When does the tail 1/r³ + 4/r⁶ outside a hard core first bind in two dimensions, |m| = 1? Pointwise and averaged bounds

Take H = −∇² − g v(r) (ħ = 1, mass ½) in the continuum in two dimensions, with v(r) = 1/r³ + 4/r⁶ outside a hard core at r = 1, where the wavefunction vanishes. Bound states with |m| = 1 appear at g = g₁, g₂, …. Write the radial function at zero energy as f/r, and bound g₁ by iterating from f₀ = 1. Compare the start 1 − 1/r², and the case of |m| = 2.

Bounds are rounded outwards (lower ones down, upper ones up), and Temple's parameter ρ is rounded down. Errors and gaps come from the printed numbers.

Let h = Gf be the bounded solution of −h″ + h′/r = v f with h(1) = 0. G has a positive kernel and eigenvalues 1/gⱼ, so g₁ lies between the extremes of f/Gf for any positive f (Collatz–Wielandt). Put fₙ₊₁ = Gfₙ.

v f₀ = 1/r³ + 4/r⁶
f₁ = 1/2 − 1/(3r) − 1/(6r⁴)
f₀/f₁ has its minimum 1/(1/2) = 2 at r = ∞, and diverges at r = 1. Indeed f₀ − 2f₁ = z(2 + z³)/3 ≥ 0, with z = 1/r.
v f₁ = 1/(2r³) − 1/(3r⁴) + 2/r⁶ − 3/(2r⁷) − 2/(3r¹⁰)
f₂ = 11/70 − 1/(6r) + 1/(24r²) − 1/(12r⁴) + 3/(70r⁵) + 1/(120r⁸)
f₁/f₂ has its minimum (1/2)/(11/70) = 35/11 ≈ 3.1818 at r = ∞, and has its maximum, from the slopes, 1/(19/140) = 140/19 ≈ 7.3684 at r = 1. Indeed f₁ − (35/11)f₂ = z(1 − z)(52 + 17z + 17z² + 43z³ + 7z⁴ + 7z⁵ + 7z⁶)/264 ≥ 0, with z = 1/r.
v f₂ = 11/(70r³) − 1/(6r⁴) + 1/(24r⁵) + 22/(35r⁶) − 3/(4r⁷) + 22/(105r⁸) − 1/(3r¹⁰) + 151/(840r¹¹) + 1/(30r¹⁴)
f₃ = 6869/166320 − 11/(210r) + 1/(48r²) − 1/(360r³) − 11/(420r⁴) + 3/(140r⁵) − 11/(2520r⁶) + 1/(240r⁸) − 151/(83160r⁹) − 1/(5040r¹²)
f₂/f₃ has its minimum (11/70)/(6869/166320) = 26136/6869 ≈ 3.8049 at r = ∞, and has its maximum, from the slopes, (19/140)/(87/3080) = 418/87 ≈ 4.8046 at r = 1. Then f₄ is found in the same way, but not written out.

G is symmetric, so aᵢ₊ⱼ = ∫₁^∞ v fᵢ fⱼ dr/r depends only on i + j, and each aₖ/aₖ₊₁ is a Rayleigh quotient above g₁.
a₀ = 1/3 + 2/3 = 1
a₁ = 1/6 − 1/12 + 1/3 − 3/14 − 1/15 = 19/140 ≈ 0.1357143, a₀/a₁ = 140/19 ≈ 7.368421
a₂ = 11/210 − 1/24 + 1/120 + 11/105 − 3/28 + 11/420 − 1/30 + 151/9240 + 1/420 = 87/3080 ≈ 0.02824675, a₁/a₂ = 418/87 ≈ 4.804598
a₃ = 221717/34927200 ≈ 0.006347975, a₂/a₃ = 986580/221717 ≈ 4.449726
a₄ ≈ 0.001457358, a₃/a₄ = 54764099/12572657 ≈ 4.355810

Temple's inequality needs a number ρ ≤ g₂. Here Tr G = ∫₁^∞ r v (1 − 1/r²) dr/2 = 1/2 = 0.5, so g₁ ≤ a₁/a₂ ≤ 4.805 gives g₂ ≥ 1/(1/2 − 1/4.805) ≥ 3.42, which is no use, being below g₁. Likewise Tr G² = 9/140 ≈ 0.064286 gives g₂ ≥ 6.9. With ρ = 6.9, g₁ ≥ (ρaₖ₊₁ − aₖ)/(ρaₖ₊₂ − aₖ₊₁) if the numerator is positive, and k = 2 gives about 0.0155543/0.00370780. The row for fₙ gives the extremes of fₙ₋₁/fₙ, and then Temple's lower and Rayleigh's upper bound from the unrounded moments up to a₂ₙ, each pair with its relative gap.

iterate | least ratio | greatest | gap/g₁ | Temple | Rayleigh | gap/g₁
f₁ | 2.00 | none | open | none | 4.81 | open
f₂ | 3.18 | 7.37 | 97% | 4.19 | 4.356 | 3.9%
f₃ | 3.80 | 4.81 | 23% | 4.299 | 4.3162 | 0.40%
f₄ | 4.09 | 4.45 | 8.4% | 4.3093 | 4.31139 | 0.048%

A validated node count gives 4.310689 < g₁ < 4.310690, and g₂ ≈ 11.94. Measured from the middle of that interval, the last step divided the least ratio's error by 2.3 and Rayleigh's by 7.9. Knowing g₂ ≥ 11.9 would raise Temple's bound at f₂ to 4.3015, and cut its error from 2.8% to 0.21%.

Starting instead from f₀ = 1 − 1/r²:
v f₀ = 1/r³ − 1/r⁵ + 4/r⁶ − 4/r⁸
f₁ = 7/20 − 1/(3r) + 1/(15r³) − 1/(6r⁴) + 1/(12r⁶)
f₀/f₁ has its minimum 1/(7/20) = 20/7 ≈ 2.8571 at r = ∞, and has its maximum, from the slopes, 2/(3/10) = 20/3 ≈ 6.6667 at r = 1. Indeed f₀ − (20/7)f₁ = z(1 − z)(20 − z − 5z² + 5z³ + 5z⁴)/21 ≥ 0, with z = 1/r.
v f₁ = 7/(20r³) − 1/(3r⁴) + 22/(15r⁶) − 3/(2r⁷) + 7/(20r⁹) − 2/(3r¹⁰) + 1/(3r¹²)
f₂ = 47/504 − 7/(60r) + 1/(24r²) − 11/(180r⁴) + 3/(70r⁵) − 1/(180r⁷) + 1/(120r⁸) − 1/(360r¹⁰)
f₁/f₂ has its minimum (7/20)/(47/504) = 882/235 ≈ 3.7532 at r = ∞, and has its maximum, from the slopes, (3/10)/(4/63) = 189/40 = 4.725 at r = 1. Indeed f₁ − (882/235)f₂ = z(1 − z)(1474 − 731z + 209z² + 1093z³ − 1175z⁴ + 294z⁶ − 147z⁷ − 147z⁸)/14100 ≥ 0, with z = 1/r.
a₀ = 1/3 − 2/5 + 2/3 + 1/7 − 1 + 2/5 = 1/7 ≈ 0.1428571
a₁ = 7/60 − 1/12 − 7/100 + 3/10 − 3/14 − 11/60 + 37/180 − 1/15 − 7/220 + 1/12 − 1/42 = 2239/69300 ≈ 0.03230880, a₀/a₁ = 9900/2239 ≈ 4.421617
a₂ = 80321/10810800 ≈ 0.007429700, a₁/a₂ = 349284/80321 ≈ 4.348601
So a₁/a₂ gives g₁ ≤ 4.349, an error of 0.89% instead of 12%, and f₁/f₂ lies between 3.75 and 4.73, a gap of 23% instead of 97%.

For |m| = 2, the radial function is f/r², −h″ + 3h′/r = v f with h(1) = 0, and aᵢ₊ⱼ = ∫₁^∞ v fᵢ fⱼ dr/r³. From f₀ = 1:
v f₀ = 1/r³ + 4/r⁶
f₁ = 13/40 − 1/(5r) − 1/(8r⁴)
f₀/f₁ has its minimum 1/(13/40) = 40/13 ≈ 3.0769 at r = ∞, and diverges at r = 1. Indeed f₀ − (40/13)f₁ = z(8 + 5z³)/13 ≥ 0, with z = 1/r.
v f₁ = 13/(40r³) − 1/(5r⁴) + 13/(10r⁶) − 37/(40r⁷) − 1/(2r¹⁰)
f₂ = 91/1440 − 13/(200r) + 1/(60r²) − 13/(320r⁴) + 37/(1800r⁵) + 1/(192r⁸)
f₁/f₂ has its minimum (13/40)/(91/1440) = 36/7 ≈ 5.1429 at r = ∞, and has its maximum, from the slopes, (7/10)/(179/3600) = 2520/179 ≈ 14.078 at r = 1. Indeed f₁ − (36/7)f₂ = z(1 − z)(376 + 136z + 136z² + 371z³ + 75z⁴ + 75z⁵ + 75z⁶)/2800 ≥ 0, with z = 1/r.
a₀ = 1/5 + 1/2 = 7/10 = 0.7
a₁ = 13/200 − 1/30 + 13/80 − 37/360 − 1/24 = 179/3600 ≈ 0.04972222, a₀/a₁ = 2520/179 ≈ 14.07821
a₂ = 146477/26208000 ≈ 0.005589019, a₁/a₂ = 1303120/146477 ≈ 8.896414
a₃ ≈ 0.0006862872, a₂/a₃ ≈ 8.143848
a₄ ≈ 0.00008652548, a₃/a₄ ≈ 7.931620
Tr G³ = 713191/314496000 ≈ 0.0022677 and g₁ ≤ a₁/a₂ ≤ 8.897 allow ρ = 10.5. Temple's quotient at f₂ is about 0.00161700/0.000222230, so the moments give 7.27 ≤ g₁ ≤ 7.94, while f₁/f₂ lies between 5.14 and 14.08. These gaps are 8.6% and 114% of the node count's g₁ ≈ 7.816.